Ground-state energy of soft matter in the plane with the double-Gaussian potential exp(−1.5r²) − 0.5 exp(−3r²)

Identical classical particles lie in the plane at mean density 1, with the pair energy v(r) = exp(−1.5r²) − 0.5 exp(−3r²). They may coincide. Bound e₀, the infimum of the energy per particle e over all periodic configurations, with any cell and any number of particles in it.

Bounds are rounded outwards (lower ones down, upper ones up). Unless stated otherwise, gaps come from the printed bounds.

Poisson summation gives, for any smooth and rapidly falling radial h,
e = [ĥ(0) − h(0)]/2 + ½ Σ n (v − h)(r) + ½ Σ m ĥ(k),
where n is the mean number of partners at distance r, m ≥ 0 is the Bragg intensity at |k| > 0 (1 for each reciprocal vector of a lattice), and transforms use exp(−2πik·x). The first term is Cohn and Kumar's bound if h ≤ v and ĥ ≥ 0. Numerically v̂(0) = 1.5708, and v̂ dips to −0.033 at k = 0.80, so h = v isn't allowed. The triangular crystal has its first Bragg shell at 1.075, and putting that at the dip would take (1.075/0.80)² = 1.8 particles per site.

The best trial crystal from a wider scan, and four of its rivals, with each pair on a site costing v(0) = 0.5. Both v and e use the unrounded r, and e covers all shells, with the tail bounded.
crystal | per site | first three r (n) on other sites | v(r) | e, at most
triangular | 2 | 1.52 (12), 2.632 (12), 3.039 (12) | 0.0308, 3.07×10⁻⁵, 9.60×10⁻⁷ | 0.43506
square | 2 | 1.414 (8), 2 (8), 2.828 (8) | 0.0485, 0.00248, 6.14×10⁻⁶ | 0.4542
square | 1 | 1 (4), 1.414 (4), 2 (4) | 0.198, 0.0485, 0.00248 | 0.5008
triangular | 1 | 1.075 (6), 1.861 (6), 2.149 (6) | 0.161, 0.00552, 0.000979 | 0.5034
honeycomb | 1 | 0.877 (3), 1.52 (6), 1.755 (3) | 0.265, 0.0308, 0.00982 | 0.5065

A certificate of degree 3. With x = 0.5πr² and y = πk²/0.5, the transform takes x, x², x³ times e⁻ˣ to 1 − y, 2 − 4y + y², 6 − 18y + 9y² − y³ times 0.5^(−1) e⁻ʸ. So
h = (0.4999 + 0.1443x + 0.05692x² − 0.01288x³) e⁻ˣ has
ĥ = 0.5^(−1) (0.68076 − 0.14014y − 0.059y² + 0.01288y³) e⁻ʸ.
Interval arithmetic proves h ≤ v and ĥ ≥ 0. It's nearly tight at r = 0 (v = 0.5000, h = 0.4999), r = 1.48 (v = 0.03672, h = 0.03671) and k = 0.79 (ĥ = 2.5×10⁻⁵). With ĥ(0) = 1.3615 it gives e₀ ≥ 0.4308.

Higher degrees, verified in the same way, with the best of five widths. Gaps are relative to the correlation energy, 0.3503, by which the upper bound undercuts the 0.7854 of uncorrelated particles. The shells (uncertified) are the first with a weight over 0.001 in the relaxed optimum, the cheapest n, m ≥ 0 that obey Poisson's formula to that degree. No configuration need have them.
degree | x/πr² | r (n) | k (m) | lower bound | gap | seconds (for that width)
3 | 0.5 | 0 (0.87), 1.484 (11.8) | 0.793 (6.29) | 0.43094 | 1.2% | 0.03
7 | 0.5 | 0 (0.88), 1.475 (11.3), 2.636 (17.7) | 0.784 (6.03), 1.403 (9.53) | 0.43323 | 0.52% | 0.06
15 | 0.5 | 0 (0.88), 1.474 (11.3), 2.555 (11.5) | 0.784 (6), 1.359 (6.11) | 0.43346 | 0.46% | 0.1
27 | 0.8 | 0 (0.88), 1.474 (11.3), 2.553 (11.3) | 0.784 (6), 1.357 (6) | 0.43347 | 0.45% | 0.2
Degree 41 gave no better verified bound. So 0.43347 ≤ e₀ ≤ 0.43506.

The gap, from unrounded values, shell by shell in the best trial state:
shell | n or m | share of gap
r = 0 | 1 | under 0.1%
r = 1.52 | 12 | 35.8%
r = 2.632 | 12 | 1.0%
k = 0.76 | 6 | 59.0%
k = 1.316 | 6 | 2.7%
k = 1.52 | 6 | 0.6%
Farther shells supply 0.9%.

The last h also proves e₀ ≥ 0.68347ρ − 0.25 at every density ρ. If no two particles are closer than r₀, h ≤ v is only needed beyond it, and degree 41 gives e ≥ 0.43408 for r₀ = 0.05 and e ≥ 0.43588 for r₀ = 0.1. So no configuration that keeps all particles 0.1 apart can reach e₀.